Building the Kantorovich potential of six electrons on 12 sites of a square lattice

A finite lattice model has six electrons, at most one per site. The sites are A (1,0), B (2,0), C (1,1), D (2,1), E (0,2), F (1,2), G (2,2), H (3,2), J (0,3), K (1,3), L (2,3), M (3,3):

    A B
    C D
  E F G H
  J K L M

The softened Coulomb pair energy 240/(r + 1) is rounded to w = 120, 99, 80, 74, 63, 60, 58, 52 at squared distances r² = 1, 2, 4, 5, 8, 9, 10, 13. The mean occupations are ρ = A 0.2, B 0.2, C 0.8, D 0.8, E 0.4, F 0.9, G 0.9, H 0.4, J 0.2, K 0.5, L 0.5, M 0.2. A plan is a mixture of configurations (lists of occupied sites) with these means, and V is the least mean repulsion of any plan. No quantum state with these occupations has less.

The pair energies are
    B   C   D  E   F   G   H   J   K   L   M
A 120 120  99 74  80  74  63  58  60  58  52
B      99 120 63  74  80  74  52  58  60  58
C         120 99 120  99  74  74  80  74  63
D             74  99 120  99  63  74  80  74
E                120  80  60 120  99  74  58
F                    120  80  99 120  99  74
G                        120  74  99 120  99
H                             58  74  99 120
J                                120  80  60
K                                    120  80
L                                        120

Given any potential u on the sites, call a configuration's repulsion minus its sum of u its net energy. If c is the lowest of the 924 net energies, averaging gives V ≥ c + Σ u_i ρ_i. Start from u = 0. The lowest configuration is ABEHJM, so V ≥ c = 120 + 74 + 63 + 58 + 52 + 63 + 74 + 52 + 58 + 60 + 120 + 58 + 58 + 120 + 60 = 1090.

If every lowest configuration has at most k electrons in a set S, but ρ(S) > k, raising u on S by δ gains δ(ρ(S) − k), until a fuller configuration ties. Each step scans many sets for an S with a large gain. It lists the configurations that are lowest, then one that ties with them soonest and its present net energy.
1. S = CDFG has ρ = 3.4 but gets none from ABEHJM. ABEGJM has 1 there, at 1122, so δ = 32. Now u = (0, 0, 32, 32, 0, 32, 32, 0, 0, 0, 0, 0), c = 1090, V ≥ 1198.8.
2. S = CDFGKL has ρ = 4.4 but gets at most 1 from ABEGJM, ABEHJM, ABFHJM. ABFGJM has 2 there, at 1174 − 32 − 32 = 1110, so δ = 20. Now u = (0, 0, 52, 52, 0, 52, 52, 0, 0, 20, 20, 0), c = 1070, V ≥ 1266.8.
3. S = FGKL has ρ = 2.8 but gets at most 2 from ABEGJM, ABFGJM, ABFHJM. ABFGJL has 3 there, at 1248 − 52 − 52 − 20 = 1124, so δ = 54. Now u = (0, 0, 52, 52, 0, 106, 106, 0, 0, 74, 74, 0), c = 962, V ≥ 1310.
4. S = CDEFGH has ρ = 4.2 but gets 2 from ABFGJL, ABFGJM, ABFGKM. ADFGJM has 3 there, at 1245 − 52 − 106 − 106 = 981, so δ = 19. Now u = (0, 0, 71, 71, 19, 125, 125, 19, 0, 74, 74, 0), c = 924, V ≥ 1351.8.
5. S = CDEFGH has ρ = 4.2 but gets at most 3 from ABFGJL, ABFGJM, ABFGKM, ADFGJM, BCFGJM. ADEFHL has 4 there, at 1258 − 71 − 19 − 125 − 19 − 74 = 950, so δ = 26. Now u = (0, 0, 97, 97, 45, 151, 151, 45, 0, 74, 74, 0), c = 846, V ≥ 1383.
6. S = CDFG has ρ = 3.4 but gets at most 3 from ADEFHL, ADFGJM, BCEGHK, BCFGJM. CDFGJM has 4 there, at 1358 − 97 − 97 − 151 − 151 = 862, so δ = 16. Now u = (0, 0, 113, 113, 45, 167, 167, 45, 0, 74, 74, 0), c = 798, V ≥ 1389.4.
7. S = CDEFGHKL has ρ = 5.2 but gets at most 4 from ADFGJM, BCFGJM, CDFGJM. ADEFGL has 5 there, at 1371 − 113 − 45 − 167 − 167 − 74 = 805, so δ = 7. Now u = (0, 0, 120, 120, 52, 174, 174, 52, 0, 81, 81, 0), c = 770, V ≥ 1397.8.
8. S = CDFGKL has ρ = 4.4 but gets 4 from ADEFGL, BCFGHK, CDFGJM. CDFGJL has 5 there, at 1441 − 120 − 120 − 174 − 174 − 81 = 772, so δ = 2. Now u = (0, 0, 122, 122, 52, 176, 176, 52, 0, 83, 83, 0), c = 762, V ≥ 1398.6.
9. S = CDEH has ρ = 2.4 but gets 2 from ADEFGL, BCFGHK, CDFGJL, CDFGJM, CDFGKM. CDEFHL has 4 there, at 1371 − 122 − 122 − 52 − 176 − 52 − 83 = 764, so δ = 2/2 = 1. Now u = (0, 0, 123, 123, 53, 176, 176, 53, 0, 83, 83, 0), c = 760, V ≥ 1399.

The lowest configurations can now be mixed into ρ, and such a plan attains the bound:
probability | configuration | repulsion | sum of u
0.2 | ADEFGL | 1371 | 611
0.2 | BCFGHK | 1371 | 611
0.2 | CDFGJL | 1441 | 681
0.2 | CDFGKM | 1441 | 681
0.1 | CDEFHL | 1371 | 611
0.1 | CDEGHK | 1371 | 611
Hence V = 0.2·1371 + 0.2·1371 + 0.2·1441 + 0.2·1441 + 0.1·1371 + 0.1·1371 = 1399, which is 135.82 below the mean field, Σ_{i<j} w_ij ρ_i ρ_j = 1534.82. Relative to that 135.82, the gap was 228% initially, 97% after step 2, 12% after step 5, 0.88% after step 7 and 0.29% after step 8.